Two-electron density-matrix bounds for FSiC with C–Si–F at 165°, (5e, 5o)

The model geometry is Cs, with these bond lengths in Å: Si–C 1.73; Si–F 1.62. Angle: F–Si–C 135°. From there the angle C–Si–F is set to 165°. H is the Coulomb Hamiltonian of 5 electrons in the 5 natural orbitals of a ²A′ CASSCF/def2-SVP solution, with 12 inner orbitals (10 a′, 2 a″) kept full. This finite model is defined by its integrals in double precision, and its lower bounds say nothing about the continuum.

Orbitals (Cs labels; main atomic weights):
1 (a″): π(Si–C); C 2p 55%, Si 3p 43%
2 (a′): mixed; C 2p 35%, Si 3s 32%, C 2s 23%
3 (a′): in-plane π(Si–C); C 2p 75%, Si 3p 19%
4 (a′): σ*(Si–C); C 2p 49%, Si 3s 25%
5 (a″): π*(Si–C); Si 3p 52%, C 2p 45%

The determinant Φ with occupations |22100⟩ and unpaired spins up lies at −425.8080 hartree. E is H's lowest doublet eigenvalue, in millihartree (mEh) from there, and −E will be called the correlation energy. How closely does each positivity condition bound E, and what does it forbid?

Energy bounds are rounded outwards (lower ones down, upper ones up). The gaps and percentages that follow come from the printed numbers, and are rounded down where marked ≥.

⟨H⟩ is linear in the one- and two-electron density matrices (the moments), so its minimum under conditions that every state obeys is a lower bound, here certified in interval arithmetic. The minimizing moments are called the optimum. With annihilators a, occupations n = a†a and their total N, ⟨B†B⟩ ≥ 0 for any linear combination B of monomials aa (D), a†a† (Q) or a†a (G). For aaa (T1) or a†aa (T2), the three-electron terms cancel in ⟨B†B + BB†⟩ ≥ 0. With S_z = S = 1/2, the sum rules are ⟨X(N↑ − 3)⟩ = ⟨X(N↓ − 2)⟩ = ⟨XS₊⟩ = 0 for X = 1 or a†a. They fix 3 ↑↑, 6 ↑↓ and 1 ↓↓ electron pairs, and 1, 6 and 3 hole pairs. The 249 distinct moments fill blocks of these sizes.
operators | A′ | A″
D, Q, ΔS_z = 0 | 13 | 12
D, Q, ΔS_z = ±1 | 4 | 6
G, ΔS_z = 0 | 26 | 24
G, ΔS_z = ±1 | 13 | 12
T1, ΔS_z = ±1/2 | 24 | 26
T1, ΔS_z = ±3/2 | 4 | 6
T2, ΔS_z = ±1/2 | 87 | 88
T2, ΔS_z = ±3/2 | 24 | 26

H couples Φ by V = 132 mEh to a function with occupations |20120⟩ that lies Δ = 446 above it, so those two alone reach about Δ/2 − √(V² + Δ²/4) = −36. Full CI (39 ²A′ functions) gives a state Ψ with the leading weights |22100⟩ 0.848, |20120⟩ 0.044, |11111⟩ 0.042, |02102⟩ 0.030, |12101⟩ 0.0069, |00122⟩ 0.0064 and occupations 1.866, 1.829, 1.001, 0.166, 0.138. Ψ proves E ≤ −95.578 and is numerically exact, so a lower bound's gap to that is its own slack. Among cheaper upper bounds, CISD (24 functions) gives −88.1 and CISDT (36 functions) gives −88.7, with excitations counted by orbital occupations.

In the ladder, Pauli caps each spin orbital at one electron. An eigenvalue is the least value of a condition's mean square over B with coefficients of norm 1, and the last column has those below −10⁻⁵ of the next two conditions, at each optimum.
conditions | E ≥ | gap | gap over −E | seconds | eigenvalues
D | −645 | 549.422 | 575% | 0.06 | Q −1.5, G −3.8
D+Pauli | −578 | 482.422 | 505% | 0.05 | Q −0.86, G −2.3
DQ | −305 | 209.422 | 219% | 0.07 | G −0.73, T1 −0.35
DG | −105.29 | 9.712 | 10% | 0.09 | Q −0.047, T1 −0.047
DQG | −103.03 | 7.452 | 7.8% | 0.09 | T1 −0.022, T2 −0.031
DQG+T1 | −97.59 | 2.012 | 2.1% | 0.2 | T2 −0.0039
DQG+T2 | −96.365 | 0.787 | 0.82% | 0.8 | T1 −0.00010
DQG+T1+T2 | −96.360 | 0.782 | 0.82% | 0.9 | –

D alone lets orbital 2 [mixed] hold 2.48 electrons, and Pauli closes 12% of the D gap.

The D+Pauli optimum violates Q, for example on orbitals 2 [mixed] and 4 [σ*(Si–C)]. Take B₁ = a†₂↑a†₂↓ and B₂ = a†₄↑a†₄↓.
rounded mean of | Ψ | D+Pauli
B₁†B₁ = (1−n₂↑)(1−n₂↓) = 1 − n₂↑ − n₂↓ + n₂↑n₂↓ | 0.060 | 0.502
B₂†B₂ = (1−n₄↑)(1−n₄↓) = 1 − n₄↑ − n₄↓ + n₄↑n₄↓ | 0.891 | 0.351
B₁†B₂ = a₂↓a₂↑a†₄↑a†₄↓ = a†₄↑a†₄↓a₂↓a₂↑ | −0.209 | −1.071
In the last column the cross term's size exceeds the Cauchy–Schwarz limit √(0.502×0.351) = 0.420. For B = B₁ + B₂, ⟨B†B⟩ = 0.502 + 0.351 − 2×1.071 = −1.289, against 0.533 in Ψ. In all, Q closes 57% of the D+Pauli gap. Imposing this 2×2 block alone gives E ≥ −539, or 14% of the gain from Q. All of Q on these 2 orbitals gives E ≥ −491, or 32% of that gain.

The DQ optimum violates G, for example on orbital 3 [in-plane π(Si–C)]. For B = a†₃↑a₃↓, B†B = (1−n₃↑)n₃↓ = n₃↓ − n₃↑n₃↓ has the mean 0.007 in Ψ, but −0.073 in that optimum. In all, G closes 96% of the DQ gap. Imposing this inequality alone gives E ≥ −303, or 1.0% of the gain from G.

The DG optimum violates Q, for example on orbitals 1 [π(Si–C)] and 5 [π*(Si–C)]. Take B₁ = a†₅↑a†₅↓ and B₂ = a†₁↑a†₁↓.
rounded mean of | Ψ | DG
B₁†B₁ = (1−n₅↑)(1−n₅↓) = 1 − n₅↑ − n₅↓ + n₅↑n₅↓ | 0.905 | 0.906
B₂†B₂ = (1−n₁↑)(1−n₁↓) = 1 − n₁↑ − n₁↓ + n₁↑n₁↓ | 0.040 | 0.030
B₁†B₂ = a₅↓a₅↑a†₁↑a†₁↓ = a†₁↑a†₁↓a₅↓a₅↑ | −0.178 | −0.203
In the last column the cross term's size exceeds the Cauchy–Schwarz limit √(0.906×0.030) = 0.165. For B = B₁ + 4B₂, ⟨B†B⟩ = 0.906 + 16×0.030 − 8×0.203 = −0.238, against 0.121 in Ψ. In all, Q closes 23% of the DG gap. Imposing this 2×2 block alone gives E ≥ −104.96, or 15% of the gain from Q. All of Q on these 2 orbitals gives E ≥ −104.95, or 15% of that gain.

The DQG optimum violates T1, for example on orbitals 1 [π(Si–C)] and 5 [π*(Si–C)]. For B = a₅↑a₁↓a₁↑ (braces are anticommutators), {B†, B} = n₁↑n₁↓n₅↑ + (1−n₁↑)(1−n₁↓)(1−n₅↑) = 1 − n₁↑ − n₁↓ − n₅↑ + n₁↑n₁↓ + n₁↑n₅↑ + n₁↓n₅↑ has the mean 0.008 in Ψ, but −0.007 in that optimum. In all, T1 closes 73% of the DQG gap. Imposing this inequality alone gives E ≥ −102.92, or 2.0% of the gain from T1. All of T1 on these 2 orbitals gives E ≥ −102.92, or 2.0% of that gain.

The DQG optimum violates T2, for example on orbitals 1 [π(Si–C)], 2 [mixed], 4 [σ*(Si–C)] and 5 [π*(Si–C)]. Take B₁ = a†₂↑a₁↓a₁↑ and B₂ = a†₄↑a₅↑a₁↓.
rounded mean of | Ψ | DQG
{B₁†, B₁} = n₁↑n₁↓(1−n₂↑) + (1−n₁↑)(1−n₁↓)n₂↑ = n₂↑ + n₁↑n₁↓ − n₁↑n₂↑ − n₁↓n₂↑ | 0.086 | 0.077
{B₂†, B₂} = n₁↓(1−n₄↑)n₅↑ + (1−n₁↓)n₄↑(1−n₅↑) | 0.037 | 0.021
{B₁†, B₂} = −[n₁↓ + (1−n₁↓)]a†₁↑a†₄↑a₅↑a₂↑ = −a†₁↑a†₄↑a₅↑a₂↑ | −0.046 | −0.055
In the last column the cross term's size exceeds the Cauchy–Schwarz limit √(0.077×0.021) = 0.040. For B = B₁ + 2B₂, ⟨B†B + BB†⟩ = 0.077 + 4×0.021 − 4×0.055 = −0.059, against 0.050 in Ψ. In all, T2 closes 89% of the DQG gap. Imposing this 2×2 block alone gives E ≥ −102.83, or 3.0% of the gain from T2. All of T2 on these 4 orbitals gives E ≥ −98.94, or 61% of that gain.

The DQG+T1 optimum violates T2, for example on orbitals 1 [π(Si–C)], 2 [mixed], 3 [in-plane π(Si–C)], 4 [σ*(Si–C)] and 5 [π*(Si–C)]. Take B₁ = a†₃↑a₅↓a₃↓, B₂ = a†₄↑a₅↓a₂↓, B₃ = a†₅↑a₅↓a₁↓ and B₄ = a†₂↑a₂↓a₁↓, with {B₁†, B₄} = 0.
rounded mean of | Ψ | DQG+T1
{B₁†, B₁} = (1−n₃↑)n₃↓n₅↓ + n₃↑(1−n₃↓)(1−n₅↓) = n₃↑ − n₃↑n₃↓ − n₃↑n₅↓ + n₃↓n₅↓ | 0.91859 | 0.91267
{B₂†, B₂} = n₂↓(1−n₄↑)n₅↓ + (1−n₂↓)n₄↑(1−n₅↓) | 0.08363 | 0.09062
{B₃†, B₃} = n₁↓(1−n₅↑)n₅↓ + (1−n₁↓)n₅↑(1−n₅↓) | 0.02073 | 0.02057
{B₄†, B₄} = n₁↓(1−n₂↑)n₂↓ + (1−n₁↓)n₂↑(1−n₂↓) | 0.00291 | 0.00403
{B₁†, B₂} = −[n₅↓ + (1−n₅↓)]a†₃↓a†₄↑a₃↑a₂↓ = −a†₃↓a†₄↑a₃↑a₂↓ | 0.04738 | 0.04878
{B₁†, B₃} = −[n₅↓ + (1−n₅↓)]a†₃↓a†₅↑a₃↑a₁↓ = −a†₃↓a†₅↑a₃↑a₁↓ | −0.06822 | −0.06984
{B₂†, B₃} = −[n₅↓ + (1−n₅↓)]a†₂↓a†₅↑a₄↑a₁↓ = −a†₂↓a†₅↑a₄↑a₁↓ | −0.03812 | −0.04023
{B₂†, B₄} = −[n₂↓ + (1−n₂↓)]a†₂↑a†₅↓a₄↑a₁↓ = −a†₂↑a†₅↓a₄↑a₁↓ | −0.01063 | −0.01518
{B₃†, B₄} = [n₁↓ + (1−n₁↓)]a†₂↑a†₅↓a₅↑a₂↓ = a†₂↑a†₅↓a₅↑a₂↓ | 0.00510 | 0.00722
For B = B₁ + 4B₂ + 14B₃ − 8B₄, the last column gives ⟨B†B + BB†⟩ = 0.91267 + 16×0.09062 + 196×0.02057 + 64×0.00403 + 8×0.04878 − 28×0.06984 − 112×0.04023 + 64×0.01518 − 224×0.00722 = −0.06457, against 0.24335 in Ψ. In all, T2 closes 61% of the DQG+T1 gap. Imposing this 4×4 block alone gains next to nothing.

The optima's moments, here and above, are uncertified. In this selection, n with no arrow counts both spins, and S is an orbital's spin.
rounded mean of | Ψ | DQG+T1+T2 | DQG+T1 | DQG | DQ
n₁ | 1.866 | 1.861 | 1.857 | 1.839 | 1.599
n₂ | 1.829 | 1.829 | 1.825 | 1.815 | 1.607
n₃ | 1.001 | 1.002 | 1.004 | 1.009 | 1.003
n₄ | 0.166 | 0.167 | 0.172 | 0.185 | 0.390
n₅ | 0.138 | 0.141 | 0.141 | 0.151 | 0.401
a†₄↑a†₄↓a₂↓a₂↑ | −0.209 | −0.208 | −0.212 | −0.215 | −0.394
a†₅↑a†₅↓a₁↓a₁↑ | −0.178 | −0.181 | −0.183 | −0.187 | −0.414
a†₅↑a†₅↓a₂↓a₂↑ | −0.070 | −0.067 | −0.071 | −0.103 | −0.106
S₁·S₂ | −0.030 | −0.032 | −0.031 | −0.034 | 0.003
S₄·S₅ | −0.030 | −0.031 | −0.031 | −0.031 | 0.003

So −96.360 ≤ E ≤ −95.578. CISD provably holds at least 88.1/103.03 ≥ 85.5% of the correlation energy by DQG, and 88.1/96.360 ≥ 91.4% by DQG+T1+T2.